A particle in a convex pentagon

The vertices are A(0, 0), B(4, 0), C(5, 1), D(3, 2) and E(0, 1). Bound the lowest eigenvalue λ of the continuum −∇² with hard walls.

Bounds are rounded outwards (lower ones down, upper ones up), and mean energies are rounded up. Gaps and errors come from the printed bounds.

Each side has a linear function d that vanishes on it, and a point's distance from it is d/|∇d|.

side | function | length | value at (3, 1) | length/distance
AB | d₁ = y | 4 | 1 | 4
BC | d₂ = y + 4 − x | √2 | 2 | 1
CD | d₃ = 7 − x − 2y | √5 | 2 | 5/2
DE | d₄ = x + 3 − 3y | √10 | 3 | 10/3
EA | d₅ = x | 1 | 3 | 1/3

The area is S = 7, the perimeter P = 11.813, and the last column adds up to Q = 11.167. As 5d₁ + d₃ + d₄ = 10, the inradius is R ≤ 10/(5 + √5 + √10) ≤ 0.9617. With j = 2.4048255… the first zero of J₀, the classical inequalities for convex regions give:

name | inequality | bound
Hersch | λ ≥ (π/2R)² | 2.667
Makai | λ ≥ (πP/4S)² | 1.756
Faber–Krahn | λ ≥ πj²/S | 2.595
Pólya–Szegő | λ ≤ j²Q/2S | 4.613
Pólya | λ ≤ (πP/2S)² | 7.027

Next, |∇ψ|² = (1/5)(∂xψ + 2∂yψ)² + (1/5)(2∂xψ − ∂yψ)². The longest chords in these directions are 1×(1, 2) (between D and (2, 0)) and (7/5)×(2, −1) (between B and (6/5, 7/5)). On a chord t×v, the squared derivative along v costs at least π²/t², so λ ≥ π²(1/5 + 5/49) ≥ 2.981.

Barta's bound is the infimum of −∇²φ/φ for a positive φ. With φ = d₁^0.9 d₂^0.1 d₃^0.6 d₄^0.5 d₅^0.8 that ratio is

0.09/d₁² + 0.18/d₂² + 1.2/d₃² + 2.5/d₄² + 0.16/d₅² − 0.18/(d₁d₂) + 2.16/(d₁d₃) + 2.7/(d₁d₄) + 0.12/(d₂d₃) + 0.4/(d₂d₄) + 0.16/(d₂d₅) − 3/(d₃d₄) + 0.96/(d₃d₅) − 0.8/(d₄d₅).

Exact Bernstein coefficients on 19 triangles show it to be at least 2.24. At (2.7, 1), where d = (1, 2.3, 2.3, 2.7, 2.7), it is 2.251. This bound is below Hersch's.

Crouzeix–Raviart elements prove λ₂ ≥ 6.26, so Temple's bound is mean − variance/(6.26 − mean). The trial states are d₁d₂d₃d₄d₅ times a polynomial. The mean energy and variance below belong to the polynomial that is best for Temple, and Rayleigh's upper bound has its own.

degree | terms | mean | variance | Temple | Rayleigh | gap/Rayleigh | time
0 | 1 | 4.198 | 3.4495 | 2.525 | 4.198 | 40% | 5 ms
1 | 3 | 4.248 | 2.762 | 2.875 | 4.065 | 29% | 5 ms
2 | 6 | 4.215 | 1.972 | 3.250 | 4.012 | 19% | 7 ms
4 | 15 | 4.677 | 1.554 | 3.695 | 3.957 | 6.6% | 10 ms
6 | 28 | 4.818 | 1.46 | 3.805 | 3.952 | 3.7% | 20 ms
8 | 45 | 4.774 | 1.40 | 3.831 | 3.9496 | 3.0% | 30 ms

Lehmann–Goerisch with 476 quintic finite-element functions gives 3.948411 ≤ λ ≤ 3.948428. Measured from the latter, Temple's error at degree 8 is about 100 times Rayleigh's. At D, with 135.0°, ψ grows as r^1.33, but these polynomials as r².